Free energy of a three-state model with exclusions on the square lattice

Each site of the infinite square lattice is in one of the states a, b, c. Nearest neighbours may not form the pair bc, in either order. The states have activities (1, 1, 3). Bound κ = lim Z^(1/N), where Z sums these weights on a rectangle of N sites with free boundaries. The free energy per site is −kT ln κ.

Bounds are rounded outwards (lower ones down, upper ones up), and the gaps between them come from the printed numbers.

Let λₙ and μₙ be the growth factors of Z per row on an open strip and on a cylinder, with rows of n sites. Building Z column by column instead uses a matrix S that is symmetric, because the weights are mirror symmetric. Rayleigh's principle for S, with half of a strip as trial vector, gives κ^(n−m) ≥ λₙ/λₘ for odd m < n, and tr Sⁿ gives κⁿ ≤ μₙ for even n (Calkin–Wilf).

Each growth factor is the top eigenvalue of a transfer matrix T. Rows equivalent under spatial symmetry form one class. Entry (i, j) sums the weights of all rows of class j that can follow one of class i. Rows that are forbidden, or that nothing can follow, are left out.

Strip of 1, on a, b, c: T = [1 1 3; 1 1 0; 1 0 3] has the characteristic factor x³ − 5x² + 3x + 3, so λ₁ ≈ 4.0861.
Strip of 2, on aa, ab, ac, bb, cc: T = [1 2 6 1 9; 1 2 3 1 0; 1 1 6 0 9; 1 2 0 1 0; 1 0 6 0 9] maps (39, 11, 38, 4, 37) to (626, 179, 611, 65, 600), so 626/39 ≤ λ₂ ≤ 179/11. Numerically, λ₂ ≈ 16.154. Closing it changes nothing, so μ₂ = λ₂.
Strip of 3, on aaa, aab, aac, aba, abb, aca, acc, bab, bac, bbb, cac, ccc: T = [1 2 6 1 2 3 18 1 6 1 9 27; 1 2 3 1 2 3 9 1 3 1 0 0; 1 1 6 1 1 3 18 0 3 0 9 27; 1 2 6 1 2 0 0 1 6 1 9 0; 1 2 3 1 2 0 0 1 3 1 0 0; 1 2 6 0 0 3 18 1 6 0 9 27; 1 1 6 0 0 3 18 0 3 0 9 27; 1 2 0 1 2 3 0 1 0 1 0 0; 1 1 3 1 1 3 9 0 3 0 0 0; 1 2 0 1 2 0 0 1 0 1 0 0; 1 0 6 1 0 3 18 0 0 0 9 27; 1 0 6 0 0 3 18 0 0 0 9 27] maps (241, 66, 236, 68, 22, 239, 235, 19, 64, 8, 232, 231) to (15584, 4244, 15277, 4400, 1412, 15464, 15187, 1229, 4129, 512, 14997, 14929), so 512/8 ≤ λ₃ ≤ 15277/236. Numerically, λ₃ ≈ 64.642.
Cylinder of 3, on aaa, aab, aac, abb, acc, bbb, ccc: T = [1 3 9 3 27 1 27; 1 3 6 3 9 1 0; 1 2 9 1 27 0 27; 1 3 3 3 0 1 0; 1 1 9 0 27 0 27; 1 3 0 3 0 1 0; 1 0 9 0 27 0 27] maps (281, 74, 279, 22, 278, 9, 276) to (18047, 4754, 17920, 1415, 17824, 578, 17750), so 17824/278 ≤ μ₃ ≤ 1415/22. Numerically, μ₃ ≈ 64.215.
Cylinder of 4, on aaaa, aaab, aaac, aabb, aacc, abab, abac, abbb, acac, accc, bbbb, cccc: T = [1 4 12 4 36 2 12 4 18 108 1 81; 1 4 9 4 18 2 9 4 9 27 1 0; 1 3 12 2 36 1 9 1 18 108 0 81; 1 4 6 4 9 2 6 4 0 0 1 0; 1 2 12 1 36 0 6 0 18 108 0 81; 1 4 6 4 0 2 6 4 9 0 1 0; 1 3 9 2 18 1 9 1 9 27 0 0; 1 4 3 4 0 2 3 4 0 0 1 0; 1 2 12 0 36 1 6 0 18 108 0 81; 1 1 12 0 36 0 3 0 18 108 0 81; 1 4 0 4 0 2 0 4 0 0 1 0; 1 0 12 0 36 0 0 0 18 108 0 81] maps (200, 52, 199, 15, 198, 15, 52, 5, 198, 197, 2, 196) to (51376, 13444, 51106, 3808, 50863, 3808, 13330, 1273, 50863, 50640, 520, 50432), so 3808/15 ≤ μ₄ ≤ 520/2. Numerically, μ₄ ≈ 257.08.

Each eigenvalue lies between a Rayleigh quotient and the largest ratio (Tv)ᵢ/vᵢ of a positive vector (Collatz–Wielandt), and what follows uses those enclosures unrounded, or the exact values. The table takes the best m, and gives the least gap so far in ln κ over the estimated entropy, Δ ≈ 0.568 per site.
n | m | κ ≥ | κ ≤ | gap/Δ | time
2 | 1 | 3.9533 | 4.0192 | 2.9% | <0.01 s
3 | 1 | 3.9774 | – | 1.8% | <0.01 s
4 | 3 | 4.00391 | 4.00423 | 0.014% | <0.01 s
5 | 3 | 4.00404 | – | 0.0084% | <0.01 s
6 | 5 | 4.0041933 | 4.0041957 | 0.00011% | 0.01 s
7 | 5 | 4.0041943 | – | 6.2×10⁻⁵% | <0.01 s
8 | 7 | 4.004195466 | 4.004195484 | 7.9×10⁻⁷% | 0.09 s

The trial vector may also weight the states a, b, c along each side of the strip: (3, 1, 3) lifts √(λ₃/λ₁) from 3.97741 to 4.00402, and (3, 1, 3) lifts √(λ₅/λ₃) from 4.00404439 to 4.00419465.

Altogether 1.3873426779 ≤ ln κ ≤ 1.3873426825. With all weights raised to the powers 1 ∓ 0.0002, μ₈ gives κ ≤ 4.003539314 and κ ≤ 4.004851801. As ln κ is convex in that power, chords to κ ≥ 4.004195466 bound its slope, the mean log weight per site: 0.819397 ≤ ⟨ln w⟩ ≤ 0.819492. So the entropy has 0.567850 ≤ ln κ − ⟨ln w⟩ ≤ 0.567946.